2 particles with the Riesz repulsion 1/r⁶ in a periodic 2D cell

2 identical classical particles lie in a periodic cell of area 2, which is a rhombus with cos γ = 1/4. They and their images interact by v(r) = 1/r⁶. Enclose e₀, the least value of the energy per particle e.

Bounds, including those on the frustration, are rounded outwards (lower ones down, upper ones up). Gaps come from the printed bounds.

The edges are 1.437, 1.437, and the wave exp(2πik·x) with indices (n₁ n₂) has k² = q/3.873, where q = 2n₁² + 2n₂² − n₁n₂. Take Ewald's split v = s + w with s = ∫ exp(−τr²) τ² dτ/Γ(3) over τ > π, and let a hat denote the Fourier transform. Then e = b + ½ Σ s(r) + ½ Σ m ŵ(k). The first sum is over a particle's partners and images, averaged over particles, and the second over k ≠ 0, with m = |Σ exp(2πik·x)|²/4. The constant is b = [ŵ(0) − w(0)]/2 = 1.2919282. Both sums are nonnegative, and a particle's own images give 0.00996, so e₀ ≥ 1.30.

A Bravais lattice fits if its reciprocal basis has integer indices with determinant ±2. The best found are:
basis | q | first three r (partners) | ½ Σ s | ½ Σ m ŵ | e, at most
(1 1) (1 −1) | 3, 5 | 0.88 (2), 1.136 (2), 1.437 (4) | 1.32393500 | 0.31925385 | 2.9351171
(1 0) (0 2) | 2, 8 | 0.719 (2), 1.437 (6), 1.76 (4) | 5.66 | 0.76 | 7.72
The best of 302 numerical descents is lower by 0.0022805. Its fractional coordinates are about (0 0), (0.47 0.47). A particle's nearest partners average 2 at 0.88, 1 at 1.06 and 1 at 1.22, and its verified energy gives e₀ ≤ 2.9328366.

Following Delsarte and Yudin, move a function g(x) = Σ g_k cos(2πk·x)/2 from the first sum to the second. Both stay nonnegative if g lies below s summed over images and g_k ≥ −ŵ(k), and the bound rises by [g₀ − g(0)]/2. Linear programs find g, and Taylor bounds on boxes prove the inequality. Gaps are relative to the 1.64 between b and the upper bound. Unused waves have g_k = 0, so their ½ Σ m ŵ is dropped, which is listed for the best trial on the same scale. The relaxed (dual) optimum can give an unused wave an impossible m ≤ −0.002, and the first with k² < 5.5 is named.
q up to | waves | lower bound | gap | dropped | violated | seconds
2 | 4 | 2.615 | 19% | 19% | – | 0.08
3 | 6 | 2.8870 | 2.8% | 2.8% | – | 0.05
8 | 16 | 2.9327721 | 0.0039% | under 0.1% | – | 0.05 (second of two passes)
12 | 22 | 2.9328340 | 0.00016% | under 0.1% | – | 0.03 (second of two passes)
So 2.9328340 ≤ e₀ ≤ 2.9328366. The smallest gaps also reflect the solver's tolerance, which tightens from row to row.

The waves of the best certificate, with m averaged over those related by symmetry (uncertified; 0 means zero within the solvers' tolerance):
indices | number | q | k | ŵ | m, relaxed | m, trial
(1 0) | 4 | 2 | 0.719 | 0.752 | 0.012 | 0.012
(1 1) | 2 | 3 | 0.880 | 0.274 | 0.95 | 0.95
(1 −1) | 2 | 5 | 1.136 | 0.0401 | 1 | 1
(2 0) | 4 | 8 | 1.437 | 0.00256 | 0.95 | 0.95
(2 1) | 4 | 8 | 1.437 | 0.00256 | 0.11 | 0.11
(2 −1) | 4 | 12 | 1.760 | 7.33×10⁻⁵ | 0.012 | 0.012
(2 2) | 2 | 12 | 1.760 | 7.33×10⁻⁵ | 0.82 | 0.82
In every row, ŵ + g_k is 0.

The infinite triangular crystal has e = 2.0706283. This cell provably frustrates it, by between 0.862 and 0.863 per particle.